Moment hierarchy for the spin-1 Heisenberg model on a partly bond-decorated star lattice, J = (1, 0.8)

Spins 1 sit on the infinite star lattice with an extra site on each bond of one kind. Its 2D cell has nine sites (A1 to A6, B1 to B3), and B1(1,0) is B1 shifted by (1,0) cells. Each cell's twelve bonds form two symmetry classes:
class 1, J₁ = 1: A1–A2, A1–A3, A2–A3, A4–A5, A4–A6, A5–A6 (original bonds, making triangles)
class 2, J₂ = 0.8: A1–B3, A2–B2, A3–B1, A4–B2, A5–B1(1,0), A6–B3(0,1) (making three-site paths)
H = Σ J Sᵢ·Sⱼ counts each bond once, with ħ = 1. Bound the ground-state energy per site, e.

Bounds and proved ranges are rounded outwards (lower ends down, upper ends up). Gaps and percentages come from the printed numbers.

Let c₁, c₂ be the means of ⟨S·S⟩ over each class. Then e = (2/3)c₁ + (8/15)c₂. Squares give a first bound. Their four-spin terms cancel by S×S = iS, and an unbonded pair is given its extreme S·S.
Let S be A1's spin, and L₁ the sum over A2, A3 and L₂ the spin of B3. For U = −3.1 S − L₁ − L₂ + iS×(L₁ + 0.9 L₂) and V = 3.1 + S·(L₁ + 0.9 L₂),
  0 ≤ U†·U + V² = 28.83 + 15.6 S·L₁ + 14.75 S·L₂ + 3L₁² + 5.6 L₁·L₂ + 2.62 L₂².
On average S·L₁ = 2c₁, S·L₂ = c₂, L₁² = 4 + 2c₁, L₁·L₂ ≤ 2 and L₂² = 2, so 37.2 c₁ + 14.75 c₂ ≥ −57.27.
Let S be B1's spin, and L₂ the sum over A3, A5(−1,0). For U = −3S − L₂ + iS×L₂ and V = 3 + S·L₂,
  0 ≤ U†·U + V² = 27 + 15S·L₂ + 3L₂².
On average S·L₂ = 2c₂ and L₂² ≤ 6, so 30c₂ ≥ −45.
Multiplying by 0.01792 and 0.008967 and adding gives e ≥ −1.4298 + R, with the remainder R = 0.00005 c₁ + 0.000004 c₂ (rounded away from zero). Since c₁ ≥ −2 and c₂ ≥ −2, R ≥ −0.00011. So e ≥ −1.4300.

Any state bounds e from above. These repeat a unit along the given cell vectors, perhaps with commuting or disjoint gates on top, so that interval arithmetic can evaluate them on the infinite lattice.
optimized unit | repeated by | e ≤
nine unentangled spins | (1,0) (0,1) | −0.8666
nine spins with 12 commuting gates exp(−iθSᶻSᶻ), one a bond, in local axes | (1,0) (0,1) | −1.1005
one 10-site and one 8-site cluster | (1,0) (1,−2) | −1.1132
one 9-site cluster joined by two 3-site gates | (1,0) (0,1) | −1.1759

The matrix ⟨P†Q⟩ over any list of operators is positive semidefinite in every state. A ground state averaged over symmetries keeps its energy, so entries can be equated under translations and 12 point operations, and many vanish or coincide by spin symmetries and time reversal. Optimizing over the remaining entries, or moments, is a semidefinite program, whose dual certificate is verified in interval arithmetic. Lists are centred on A1 and B1, with 1 included, and reach is the sum of an operator's sites' distances from the centre, in bonds. For example, with A1, A2, B3 as sites 0 to 2, the matrix's real part, summed over components, includes
P \ Q | S₀ | S₁ | S₂ | iS₀×S₁ | iS₀×S₂
S₀ | 2 | c₁ | c₂ | −c₁ | −c₂
S₁ | c₁ | 2 | ⟨S₁·S₂⟩ | c₁ | 0
S₂ | c₂ | ⟨S₁·S₂⟩ | 2 | 0 | c₂
iS₀×S₁ | −c₁ | c₁ | 0 | 4 − c₁ − ⟨(S₀·S₁)²⟩ | 2⟨S₁·S₂⟩ − Re⟨(S₀·S₁)(S₀·S₂)⟩
iS₀×S₂ | −c₂ | 0 | c₂ | 2⟨S₁·S₂⟩ − Re⟨(S₀·S₁)(S₀·S₂)⟩ | 4 − c₂ − ⟨(S₀·S₂)²⟩

rung | operators added (how many at each centre) | moments | e ≥ | relative gap to −1.1759 | uncertified c₁, c₂ | seconds
1 | Sᵢ to reach 1 (4+3) | 4 | −1.7334 | 47% | −1.00, −2.00 | <0.1
2 | Sᵢ to reach 8 (55+55) | 97 | −1.7334 | 47% | −1.00, −2.00 | <0.1
3 | Sᵢ·Sⱼ on bonds to reach 14 (52+44) | 212 | −1.7334 | 47% | −1.00, −2.00 | 0.1
4 | Sᵢ×Sⱼ on bonds to reach 16 (64+68) | 500 | −1.2982 | 10% | −0.80, −1.43 | 0.6
5 | rank-2 SᵢSⱼ on bonds to reach 14 (52+44) | 500 | −1.2982 | 10% | −0.80, −1.43 | 0.7
6 | products of spins two steps apart to reach 7 (57+51) | 1017 | −1.2858 | 9.3% | −0.80, −1.42 | 2
7 | three-spin products to reach 5 (32+28) | 1353 | −1.2520 | 6.5% | −0.75, −1.40 | 3
8 | Sᵢ·Sⱼ on bonds to reach 16 (64+68); rank-2 SᵢSⱼ on bonds to reach 16 (64+68); products of spins two steps apart to reach 15 (219+195); three-spin products to reach 17 (172+188) | 4231 | −1.2509 | 6.4% | −0.75, −1.40 | 45
Rank 2 is the symmetric traceless part of the tensor product, and pairs two steps apart get all three products. Three-spin products live on connected triples, as Sᵢ(Sⱼ·Sₖ) and Sᵢ·(Sⱼ×Sₖ). The levels of a two-arm star require 2c₂ ≥ −3, but rungs 1, 2 and 3 have −4.00, −4.00 and −4.00. Rung 4 has −2.86.

Starting from rung 7's −1.2520, each group of operators is either dropped or extended by one shell, and the extensions' gains were used to choose rung 8:
operators | e ≥ if dropped | next reach (how many) | moments | e ≥ if extended
Sᵢ | −1.2794 | not run | – | –
Sᵢ·Sⱼ on bonds | −1.2600 | 15 (64+60) | 1405 | −1.2520
Sᵢ×Sⱼ on bonds | −1.2848 | not run | – | –
rank-2 SᵢSⱼ on bonds | −1.2521 | 15 (64+60) | 1405 | −1.2520
products of spins two steps apart | −1.2572 | 8 (75+75) | 1485 | −1.2516
three-spin products | −1.2858 | 6 (48+44) | 1533 | −1.2516
Dropping three-spin products costs most, 0.0338 or 44% of that rung's gap.

Rung 8 raises the −1.4300 worked out above to −1.2509, with a separate certificate that isn't printed. So −1.2509 ≤ e ≤ −1.1759, which is 0.3093 to 0.3843 below the unentangled state's −0.8666. Diagonalizing 9 sites with periods (1,0) (0,1) gives an uncertified −1.2387. Minimizing and maximizing a mean under rung 7 and e ≤ −1.1759 bounds it too.
symmetry-averaged mean | rung 8, uncertified | best trial state | proved range
c₁ | −0.754 | −0.694 | −0.871 to −0.565
c₂ | −1.403 | −1.338 | −1.498 to −1.117
S·S on A1–A6(0,−1) (2 steps) | 0.780 | not run | ≥ 0.139
S·S on A1–B1 (2 steps) | 0.437 | not run | 0.197 to 0.536
S·S on A1–A4 (3 steps) | −0.347 | not run | −0.645 to 0.109
S·S on A1–B2(0,−1) (4 steps) | 0.312 | not run | −0.509 to 0.664
S·S on A1–A5 (4 steps) | 0.158 | not run | not run

At other values of J₂, rung 7 and a state with commuting gates, its repeating unit and angles chosen afresh for each row, give these bounds, beside the rung's uncertified means:
J₂ | e ≥ | e ≤ | relative gap | c₁ | c₂ | S·S on A1–A6(0,−1)
0.2 | −0.7316 | −0.6254 | 17% | −0.91 | −0.96 | 0.35
0.4 | −0.8888 | −0.7734 | 15% | −0.82 | −1.29 | 0.63
0.6 | −1.0670 | −0.9335 | 14% | −0.78 | −1.37 | 0.73
1 | −1.4408 | −1.2719 | 13% | −0.73 | −1.43 | 0.82
1.2 | −1.6320 | −1.4462 | 13% | −0.72 | −1.44 | 0.85
1.6 | −2.0189 | −1.8005 | 12% | −0.69 | −1.46 | 0.88